Stability against breakup of charges (−1, −2, −2, +3, +2) of masses (10, 5, 5, 1, 1) in a plane

Five point charges move in a continuous plane, with H = Σ pᵢ²/2mᵢ + Σᵢ<ⱼ qᵢqⱼ/rᵢⱼ and ħ = 1. Particles 1 to 5 have charges −1, −2, −2, +3, +2 and masses 10, 5, 5, 1, 1. E is the bottom of the spectrum, at zero total momentum, with identical particles symmetric in space. Labels such as 14 name groups of particles. Is there a bound state, and by how much?

All bounds are rounded outwards (lower ones down, upper ones up), with T rounded up. Percentages come from the printed numbers and, except the first trial function's, are rounded down.

By the HVZ theorem the continuum starts at the lowest breakup into two fragments. A trial energy proves binding only against lower bounds on those. A fragment with no attraction counts as 0, and a pair with attraction −g/r and ν = 1/mᵢ + 1/mⱼ has −2g²/ν. Triples are bounded below by a verified local energy (Barta) or by their pairs, and quadruples by a splitting into triples. Upper bounds come from Gaussians or from their own breakups. Rounded outwards:
14: g = 3, ν = 1.1, energy [−16.364, −16.363]
15: g = 2, ν = 1.1, energy [−7.273, −7.272]
24, 34: g = 6, ν = 1.2, energy −60
25, 35: g = 4, ν = 1.2, energy [−26.667, −26.666]
124, 134: [−67.177, −66.662], at least 11% below its pair 24
125, 135: [−27.221, −26.858], at least 0.71% below its pair 25
145: [−16.398, −16.363], not shown to be below its pair 14
234: [−87.448, −86.858], at least 44% below its pair 24
235: [−31.672, −31.403], at least 17% below its pair 25
245, 345: [−60.098, −60.000], not shown to be below its pair 24
1234: [−91.456, −86.858]
1235: [−34.214, −31.403]
1245, 1345: [−76.809, −67.272]
2345: [−120.738, −101.646]

The breakups, up to symmetry, are:
fragments | their charges | energy
2345 + 1 | +1, −1 | [−120.738, −101.646]
234 + 15 | −1, +1 | [−94.721, −94.130]
124 + 35 | 0, 0 | [−93.844, −93.328]
1234 + 5 | −2, +2 | [−91.456, −86.858]
125 + 34 | −1, +1 | [−87.221, −86.858]
1245 + 3 | +2, −2 | [−76.809, −67.272]
245 + 13 | +3, −3 | [−60.098, −60.000]
235 + 14 | −2, +2 | [−48.036, −47.766]
1235 + 4 | −3, +3 | [−34.214, −31.403]
145 + 23 | +4, −4 | [−16.398, −16.363]
123 + 45 | −5, +5 | 0
The lowest is 2345 + 1. If the lowest breakup has oppositely charged fragments, their 1/r tail binds them. So it's enough to get below the breakups whose fragments aren't oppositely charged, which lie at or above −93.844 (124 + 35). The fragments 2345 + 1 already do, so the system is bound whatever a trial function gives.

A first trial function is exp(−Σ aᵢⱼrᵢⱼ²), with a₁₄ = 0.75, a₁₅ = 2.5, a₂₄ = a₃₄ = 22, a₂₅ = a₃₅ = 2.9 and the rest zero. Its kinetic energy is Σaν ≈ (0.75 × 1.1 + 2.5 × 1.1 + 2 × 22 × 1.2 + 2 × 2.9 × 1.2) ≈ 63.3. Each ⟨1/r⟩ is √(2π/Ω), where Ω is the pair's resistance in a network of conductances aᵢⱼ: Ω₁₂ = Ω₁₃ = 0.4226, Ω₁₄ = 0.4115, Ω₁₅ = 0.3170, Ω₂₃ = 0.08032, Ω₂₄ = Ω₃₄ = 0.04254, Ω₂₅ = Ω₃₅ = 0.1771, Ω₄₅ = 0.1754. The potential energy is 4 × 3.856 − 3 × 3.908 − 2 × 4.452 + 4 × 8.845 − 12 × 12.15 − 8 × 5.956 + 6 × 5.985 ≈ −127.4. The total, about −64.1, is 47% short of −120.738.

Sums of such Gaussians, symmetrized and with every aᵢⱼ locally optimized as a random search adds terms, under a growing cap on their widths, give in ball arithmetic the upper bounds U. Margins are relative, and rounded down.
Gaussians | U | margin below −120.738 | below −101.646 (no proof) | seconds
1 | −78.8 | −34.8% | −22.5% | 0.03
4 | −97.2 | −19.5% | −4.38% | 0.1
12 | −105.2 | −12.9% | 3.49% | 0.6
35 | −107.662 | −10.9% | 5.91% | 2.0
100 | −108.300 | −10.4% | 6.54% | 6.3
300 | −108.414 | −10.3% | 6.65% | 33

The system is bound, as argued above. But U doesn't get below −120.738, so no least binding energy is proved. A separate splitting of H into triples gives E ≥ −149.05, so the binding energy is at most 47.5.

In the last trial state (⟨1/r⟩ is rounded so as to raise the energy, and ⟨r⟩ is uncertified):
pairs | qᵢqⱼ | ⟨1/r⟩ | ⟨r⟩ | ⟨r⟩ of the pair alone
12, 13 | +2 | 7.0051 | 0.208 | –
14 | −3 | 8.7627 | 0.202 | 0.183
15 | −2 | 7.9506 | 0.221 | 0.275
23 | +4 | 9.5565 | 0.150 | –
24, 34 | −6 | 16.675 | 0.122 | 0.100
25, 35 | −4 | 10.583 | 0.181 | 0.150
45 | +6 | 7.3146 | 0.212 | –
Its potential energy is thus V ≤ −216.81, and its kinetic energy is found to be T ≤ 16.734/m₁ + 53.901/m₂ + 53.901/m₃ + 62.716/m₄ + 22.466/m₅. For other masses the same state, best dilated, gives E ≤ −V²/(4T). That proves binding if it's below each breakup whose fragments don't have opposite charges, since a 1/r tail binds any that do. For a fragment of three or more, lighter particles keep the lower bound, and ones f times as heavy at worst multiply it by f. For example:
change | T | E ≤ | those breakups ≥ | verdict
m₁ × 0.8 | 108.84 | −107.97 | −93.85 (124 + 35) | bound
m₁ × 1.25 | 108.09 | −108.72 | −110.64 (124 + 35) | undecided
m₂ × 0.8 | 111.12 | −105.75 | −93.85 (124 + 35) | bound
m₂ × 1.25 | 106.26 | −110.59 | −110.64 (124 + 35) | undecided
m₄ × 0.8 | 124.10 | −94.69 | −93.85 (124 + 35) | bound
m₄ × 1.25 | 95.873 | −122.57 | −110.64 (124 + 35) | bound
m₅ × 0.8 | 114.04 | −103.04 | −89.25 (124 + 35) | bound
m₅ × 1.25 | 103.93 | −113.07 | −99.18 (124 + 35) | bound
m₂ and m₃ × 0.8 | 113.81 | −103.25 | −92.78 (124 + 35) | bound
m₂ and m₃ × 1.25 | 104.11 | −112.87 | −111.56 (124 + 35) | bound